Consistent marginals for the Kitaev chain in a field

Each cell n ∈ ℤ has two spins ½, with Pauli matrices (Xₙ, Yₙ, Zₙ) and (X′ₙ, Y′ₙ, Z′ₙ), and

H = Σₙ [−XₙX′ₙ − Y′ₙYₙ₊₁ − Zₙ − Z′ₙ].

Bound the ground-state energy per cell, e, by requiring a cluster's density matrix to look translation invariant.

Gaps and percentages come from the printed, rounded numbers, unless stated otherwise.

On the consecutive sites 1, 1′, 2, 2′, 3 (written 1…3), sharing each term equally among its copies gives

K = −(1/2) (X₁X′₁ + X₂X′₂ + Y′₁Y₂ + Y′₂Y₃ + Z′₁ + Z′₂) − (1/3) (Z₁ + Z₂ + Z₃),

whose translates add up to H. The sectors of K begin at −2.50701 for even parity of the number of steps down from all spins up and −2.187 for odd. The lowest is a root of 108λ⁴ + 144λ³ − 444λ² − 328λ − 29. So e ≥ −2.5071 (bounds are verified and rounded outwards). Averaged over translations, the true state has the same reduced density matrix (marginal) on sites 1, 1′, 2 and on 2, 2′, 3, and minimizing ⟨K⟩ under that condition raises the bound to −2.4339. To see what matters, each row below requires one more operator to have the same mean on all its copies in the cluster. Each was picked for its gain and simplicity, from up to 13 tried at that step.

operator | copies' means in the previous optimal density matrix | e ≥ | part of the full gain so far | lost if only this row is dropped (from unrounded values)
ZₙZ′ₙ | 0.90, 0.79 | −2.4871 | 27% | 1%
Z′ₙZₙ₊₁ | 0.76, 0.89 | −2.4624 | 61% | 2%
Zₙ | 0.87, 0.76, 0.87 | −2.4544 | 72% | 31%
XₙX′ₙ | 0.444, 0.388 | −2.4522 | 75% | 22%
ZₙY′ₙYₙ₊₁ | 0.336, 0.410 | −2.4387 | 93% | 2%
Y′ₙYₙ₊₁ | 0.377, 0.430 | −2.4372 | 95% | 5%
XₙZ′ₙXₙ₊₁ | 0.120, 0.055 | −2.4348 | 99% | 3%

The multipliers of these conditions add terms that cancel between translates. Rounded, they give the certificate

K′ = −0.11 X₁X′₁ − 0.89 X₂X′₂ − 0.76 Y′₁Y₂ − 0.24 Y′₂Y₃ + 0.24 Z₁ − 1.37 Z₂ + 0.13 Z₃ − 0.5 Z′₁ − 0.5 Z′₂ − 0.2 Z₁Z′₁ + 0.2 Z₂Z′₂ + 0.14 Z′₁Z₂ − 0.14 Z′₂Z₃ − 0.15 Z₁Y′₁Y₂ + 0.15 Z₂Y′₂Y₃ + 0.07 X₁Z′₁X₂ − 0.07 X₂Z′₂X₃.

The sectors of K′ begin at −2.43521 for even parity and −2.431 for odd. So e ≥ −2.4353. The last row's −2.4348 uses the multipliers before rounding, and the full −2.4339 uses all the conditions, in separate certificates.

Matrix-product states of bond dimension χ give e ≤ −2.43125 (χ = 2) and −2.43201 (χ = 4 to 32). The best product state found has −2.00000, so the correlation energy is about 0.43201. The table's three lower bounds impose no condition, equal means for the terms of H, and equal marginals. The gap from the third to −2.43201 is given relative to the correlation energy.

best cluster tried of each length | states | no condition | terms of H | marginals | gap | time
1, 1′, 2 | 8 | −2.562 | −2.562 | −2.562 | 30% | 0.02 s
1…2′ | 16 | −2.589 | −2.450 | −2.450 | 4.2% | 0.02 s
1…3 | 32 | −2.5071 | −2.445 | −2.4339 | 0.44% | 0.04 s
1…3′ | 64 | −2.518 | −2.4401 | −2.4336 | 0.37% | 0.06 s
1…4 | 128 | −2.485 | −2.4385 | −2.43218 | 0.039% | 0.2 s
1…4′ | 256 | −2.491 | −2.43691 | −2.43218 | 0.039% | 1 s

Hence −2.43218 ≤ e ≤ −2.43201. The lower bound comes from the marginals on sites 1…4′, by a separate certificate that is not printed. On sites 1…4′, operators outside H close 97% of the gap left at −2.43691.

uncertified mean | optimum on 5 spins | on 8 | trial state
XₙX′ₙ | 0.386 | 0.382 | 0.381
Y′ₙYₙ₊₁ | 0.386 | 0.382 | 0.381
Zₙ | 0.832 | 0.834 | 0.835
Z′ₙ | 0.830 | 0.834 | 0.835
ZₙZ′ₙ | 0.840 | 0.842 | 0.842
Z′ₙZₙ₊₁ | 0.840 | 0.842 | 0.842
ZₙY′ₙYₙ₊₁ | 0.345 | 0.345 | 0.346
XₙZ′ₙXₙ₊₁ | 0.063 | 0.071 | 0.072

The optimum has entropy 0.41 bits on sites 1…3 but 0.51 on 1, 1′, 2, a drop that no translation-invariant state can have. On 1…4′ the drop is 0.50 bits.

With coefficient g on O = Zₙ + Z′ₙ, equal marginals within sites 1…4 and freshly optimized trial states with χ ≤ 16 give:

g | e ≥ | e ≤ | product state | gap | ⟨O⟩ at the optimum | in the trial state
−0.25 | −1.415 | −1.402 | −1.063 | 3.8% | 0.808 | 0.874
−0.5 | −1.6802 | −1.6776 | −1.2500 | 0.61% | 1.270 | 1.285
−1 | −2.43218 | −2.43201 | −2.00000 | 0.039% | 1.668 | 1.669
−1.5 | −3.309737 | −3.309718 | −3.000000 | 0.0061% | 1.820 | 1.820
−2 | −4.239361 | −4.239357 | −4.000000 | 0.0017% | 1.890 | 1.890